Power iteration with two-sided bounds for Rydberg atoms with blockade on a triangle with a tail

The bonds ⟨ij⟩ are 1–2, 1–3, 2–3, 3–4. Each atom is 0 or 1 (excited, at energy δ), and bonded atoms are never both excited. Each allowed flip has amplitude −g. Enclose the lowest eigenvalue E₀ for
  (a) g = 2; δ = 0 on site 3 and −1 elsewhere
  (b) g = 1; δ = −1 on site 3 and −2 elsewhere
  (c) g = 3; δ = 2

Bounds are rounded outwards (lower ones down, upper ones up). Percentages come from the rounded numbers as printed.

(a) No off-diagonal element is positive, so by Perron–Frobenius some ground state is nonnegative and has every symmetry. Up to the site permutation (1 2), the amplitudes (with their weights) are ψ₁ on 0000 (1), ψ₂ on 1000 (2), ψ₃ on 0010 (1), ψ₄ on 0001 (1), ψ₅ on 1001 (2). The weight w counts the configurations that share an amplitude. H is symmetric for the squared norm Σ wψ², and ⟨H⟩ = Σ wψ(Hψ)/Σ wψ². On the amplitudes, H acts as
  (Hψ)₁ = −4ψ₂ − 2ψ₃ − 2ψ₄
  (Hψ)₂ = −2ψ₁ − ψ₂ − 2ψ₅
  (Hψ)₃ = −2ψ₁
  (Hψ)₄ = −2ψ₁ − ψ₄ − 4ψ₅
  (Hψ)₅ = −2ψ₂ − 2ψ₄ − 2ψ₅

For any positive ψ, E₀ lies between the least and the greatest ratio Hψ/ψ (Collatz–Wielandt), taken entry by entry. A well-chosen constant minus H amplifies the ground state. Apply 2 − H repeatedly, removing common factors. Each row gives valid bounds, rounded outwards, with the first entry that sets each, and the best are kept:
ψ | Hψ | least ratio | greatest ratio
(1, 1, 1, 1, 1) | (−8, −5, −2, −7, −6) | −8.0000 (ψ₁) | −2.0000 (ψ₃)
(10, 7, 4, 9, 8) | (−54, −43, −20, −61, −48) | −6.7778 (ψ₄) | −5.0000 (ψ₃)
(74, 57, 28, 79, 64) | (−442, −333, −148, −483, −400) | −6.2500 (ψ₅) | −5.2857 (ψ₃)
(590, 447, 204, 641, 528) | (−3478, −2683, −1180, −3933, −3232) | −6.1358 (ψ₄) | −5.7843 (ψ₃)
The last ψ has ⟨H⟩ = −10625387/1757783 ≤ −6.0447.

Hence −6.1358 ≤ E₀ ≤ −6.0447, a gap of 2.3% of the trial energy's depth below the best unsymmetrized configuration (at −2). Numerically (uncertified) E₀ ≈ −6.0474, so the lower bound has 97% of the slack.

(b) Now
  (Hψ)₁ = −2ψ₂ − ψ₃ − ψ₄
  (Hψ)₂ = −ψ₁ − 2ψ₂ − ψ₅
  (Hψ)₃ = −ψ₁ − ψ₃
  (Hψ)₄ = −ψ₁ − 2ψ₄ − 2ψ₅
  (Hψ)₅ = −ψ₂ − ψ₄ − 4ψ₅

Apply −H repeatedly:
ψ | Hψ | least ratio | greatest ratio
(1, 1, 1, 1, 1) | (−4, −4, −2, −5, −6) | −6.0000 (ψ₅) | −2.0000 (ψ₃)
(4, 4, 2, 5, 6) | (−15, −18, −6, −26, −33) | −5.5000 (ψ₅) | −3.0000 (ψ₃)
(15, 18, 6, 26, 33) | (−68, −84, −21, −133, −176) | −5.3334 (ψ₅) | −3.5000 (ψ₃)
(68, 84, 21, 133, 176) | (−322, −412, −89, −686, −921) | −5.2330 (ψ₅) | −4.2380 (ψ₃)
(322, 412, 89, 686, 921) | (−1599, −2067, −411, −3536, −4782) | −5.1922 (ψ₅) | −4.6179 (ψ₃)
The last ψ has ⟨H⟩ = −13488805/2618171 ≤ −5.1519.

Hence −5.1922 ≤ E₀ ≤ −5.1519, a gap of 3.5% of the trial energy's depth below the best unsymmetrized configuration (at −4). Numerically E₀ ≈ −5.1541, so the lower bound has 95% of the slack.

(c) Now
  (Hψ)₁ = −6ψ₂ − 3ψ₃ − 3ψ₄
  (Hψ)₂ = −3ψ₁ + 2ψ₂ − 3ψ₅
  (Hψ)₃ = −3ψ₁ + 2ψ₃
  (Hψ)₄ = −3ψ₁ + 2ψ₄ − 6ψ₅
  (Hψ)₅ = −3ψ₂ − 3ψ₄ + 4ψ₅

Apply 4 − H repeatedly:
ψ | Hψ | least ratio | greatest ratio
(1, 1, 1, 1, 1) | (−12, −4, −1, −7, −2) | −12.0000 (ψ₁) | −1.0000 (ψ₃)
(16, 8, 5, 11, 6) | (−96, −50, −38, −62, −33) | −7.6000 (ψ₃) | −5.5000 (ψ₅)
(160, 82, 58, 106, 57) | (−984, −487, −364, −610, −336) | −6.2759 (ψ₃) | −5.7547 (ψ₄)
The last ψ has ⟨H⟩ = (−157440 − 79868 − 21112 − 64660 − 38304)/(25600 + 13448 + 3364 + 11236 + 6498) ≤ −6.0084.

Hence −6.2759 ≤ E₀ ≤ −6.0084, a gap of 4.5% of the trial energy's depth below the best unsymmetrized configuration (at 0). Numerically E₀ ≈ −6.0125, so the lower bound has 98% of the slack.